Certified correlations of the spin-½ XXZ chain with a three-spin term

Each site n ∈ ℤ has a spin Sₙ of length ½ (ħ = 1), and

H = Σₙ [SˣₙSˣₙ₊₁ + SʸₙSʸₙ₊₁ + 3 SᶻₙSᶻₙ₊₁ + 0.5 (SˣₙSᶻₙ₊₁Sˣₙ₊₂ + SʸₙSᶻₙ₊₁Sʸₙ₊₂)].

Bound the mean of O = SᶻₙSᶻₙ₊₁, averaged over n, in every ground state, and then other correlations.

Bounds are rounded outwards (lower ones down, upper ones up). Widths come from the printed bounds.

The spectrum of O runs from −0.25 to 0.25. A matrix-product state of bond dimension χ = 32 has energy at most U = −0.831 per site. A ground state of H is a trial state for H + tΣₙO, so if that operator's energy is at least L(t), then t⟨O⟩ ≥ L(t) − U.

For t = 2, that operator is the sum of the translates of

K = 0.22 (Sˣ₁Sˣ₂ + Sʸ₁Sʸ₂) + 0.28 (Sˣ₂Sˣ₃ + Sʸ₂Sʸ₃) + 0.28 (Sˣ₃Sˣ₄ + Sʸ₃Sʸ₄) + 0.22 (Sˣ₄Sˣ₅ + Sʸ₄Sʸ₅) + 0.42 Sᶻ₁Sᶻ₂ + 2.08 Sᶻ₂Sᶻ₃ + 2.08 Sᶻ₃Sᶻ₄ + 0.42 Sᶻ₄Sᶻ₅ + 0.12 (Sˣ₁Sᶻ₂Sˣ₃ + Sʸ₁Sᶻ₂Sʸ₃) + 0.26 (Sˣ₂Sᶻ₃Sˣ₄ + Sʸ₂Sᶻ₃Sʸ₄) + 0.12 (Sˣ₃Sᶻ₄Sˣ₅ + Sʸ₃Sᶻ₄Sʸ₅).

The lowest sectors of K begin at −0.881 for total Sᶻ = −3/2, −1.3084 for −½ and −1.3081 for ½. So ⟨O⟩ ≥ (−1.309 + 0.831)/2 ≥ −0.239.

For t = −1, take

K = 0.18 (Sˣ₁Sˣ₂ + Sʸ₁Sʸ₂) + 0.32 (Sˣ₂Sˣ₃ + Sʸ₂Sʸ₃) + 0.32 (Sˣ₃Sˣ₄ + Sʸ₃Sʸ₄) + 0.18 (Sˣ₄Sˣ₅ + Sʸ₄Sʸ₅) + 0.28 Sᶻ₁Sᶻ₂ + 0.72 Sᶻ₂Sᶻ₃ + 0.72 Sᶻ₃Sᶻ₄ + 0.28 Sᶻ₄Sᶻ₅ + 0.1 (Sˣ₁Sᶻ₂Sˣ₃ + Sʸ₁Sᶻ₂Sʸ₃) + 0.3 (Sˣ₂Sᶻ₃Sˣ₄ + Sʸ₂Sᶻ₃Sʸ₄) + 0.1 (Sˣ₃Sᶻ₄Sˣ₅ + Sʸ₃Sᶻ₄Sʸ₅).

The lowest sectors of K begin at −0.394 for total Sᶻ = −3/2, −0.645 for −½ and −0.644 for ½. So ⟨O⟩ ≤ (−0.645 + 0.831)/(−1) ≤ −0.186.

Averaged over translations, any state's density matrix on S₁…S₇ has equal marginals on its first and last six spins. Minimizing the energy over all such matrices, at round values of t picked with hindsight from the optimization below, gives:

t | L(t) | ⟨O⟩
−2 | −0.458 | ≤ −0.186
−1 | −0.630 | ≤ −0.201
−0.5 | −0.731 | ≤ −0.200
0.5 | −0.951 | ≥ −0.240
1 | −1.066 | ≥ −0.235
2 | −1.302 | ≥ −0.236

With t optimized for each side, and shown rounded, the interval closes as follows. Each row rests on separate certificates, which are not printed. Widths are fractions of the operator's spectral range.

cluster | L(0) | best t (lower, upper) | ⟨O⟩ | width | time
S₁S₂S₃ | −0.894 | 7.2, −1.8 | −0.246 to −0.156 | 18% | 0.03 s
S₁…S₄ | −0.891 | 7.2, −2.0 | −0.246 to −0.165 | 16% | 0.06 s
S₁…S₅ | −0.850 | 2.2, −1.1 | −0.239 to −0.188 | 10% | 0.1 s
S₁…S₆ | −0.850 | 2.2, −1.1 | −0.239 to −0.188 | 10% | 0.1 s
S₁…S₇ | −0.8381 | 1.2, −0.73 | −0.235 to −0.202 | 6.6% | 0.2 s

Without any U, S₁…S₇ allows −0.25 to 0.25; with U = −0.74999 (χ = 1), −0.25 to −0.146; with U = −0.829 (χ = 2), −0.236 to −0.199.

The same method bounds other means. The last two columns, from the density matrix that gives L(0) and from the trial state, are uncertified.

operator | spectral range | proved on S₁…S₇ | width | at L(0) | trial state
SˣₙSˣₙ₊₁ + SʸₙSʸₙ₊₁ | 1 | −0.225 to −0.128 | 9.7% | −0.178 | −0.157
SᶻₙSᶻₙ₊₁ | 0.5 | −0.235 to −0.202 | 6.6% | −0.220 | −0.225
SˣₙSᶻₙ₊₁Sˣₙ₊₂ + SʸₙSᶻₙ₊₁Sʸₙ₊₂ | 0.5 | −0.0030 to 0.0023 | 1.1% | −0.0001 | −0.00003
SᶻₙSᶻₙ₊₂ | 0.5 | 0.156 to 0.219 | 13% | 0.191 | 0.200
SˣₙSˣₙ₊₂ + SʸₙSʸₙ₊₂ | 1 | 0.014 to 0.060 | 4.6% | 0.034 | 0.026
SᶻₙSᶻₙ₊₃ | 0.5 | −0.219 to −0.151 | 14% | −0.189 | −0.198
SˣₙSˣₙ₊₃ + SʸₙSʸₙ₊₃ | 1 | −0.073 to 0.009 | 8.2% | −0.031 | −0.012
SᶻₙSᶻₙ₊₄ | 0.5 | 0.143 to 0.218 | 15% | 0.186 | 0.197
SˣₙSˣₙ₊₄ + SʸₙSʸₙ₊₄ | 1 | −0.010 to 0.047 | 5.7% | 0.015 | 0.004

The signs of ⟨SˣₙSᶻₙ₊₁Sˣₙ₊₂ + SʸₙSᶻₙ₊₁Sʸₙ₊₂⟩, ⟨SˣₙSˣₙ₊₃ + SʸₙSʸₙ₊₃⟩ and ⟨SˣₙSˣₙ₊₄ + SʸₙSʸₙ₊₄⟩ stay open.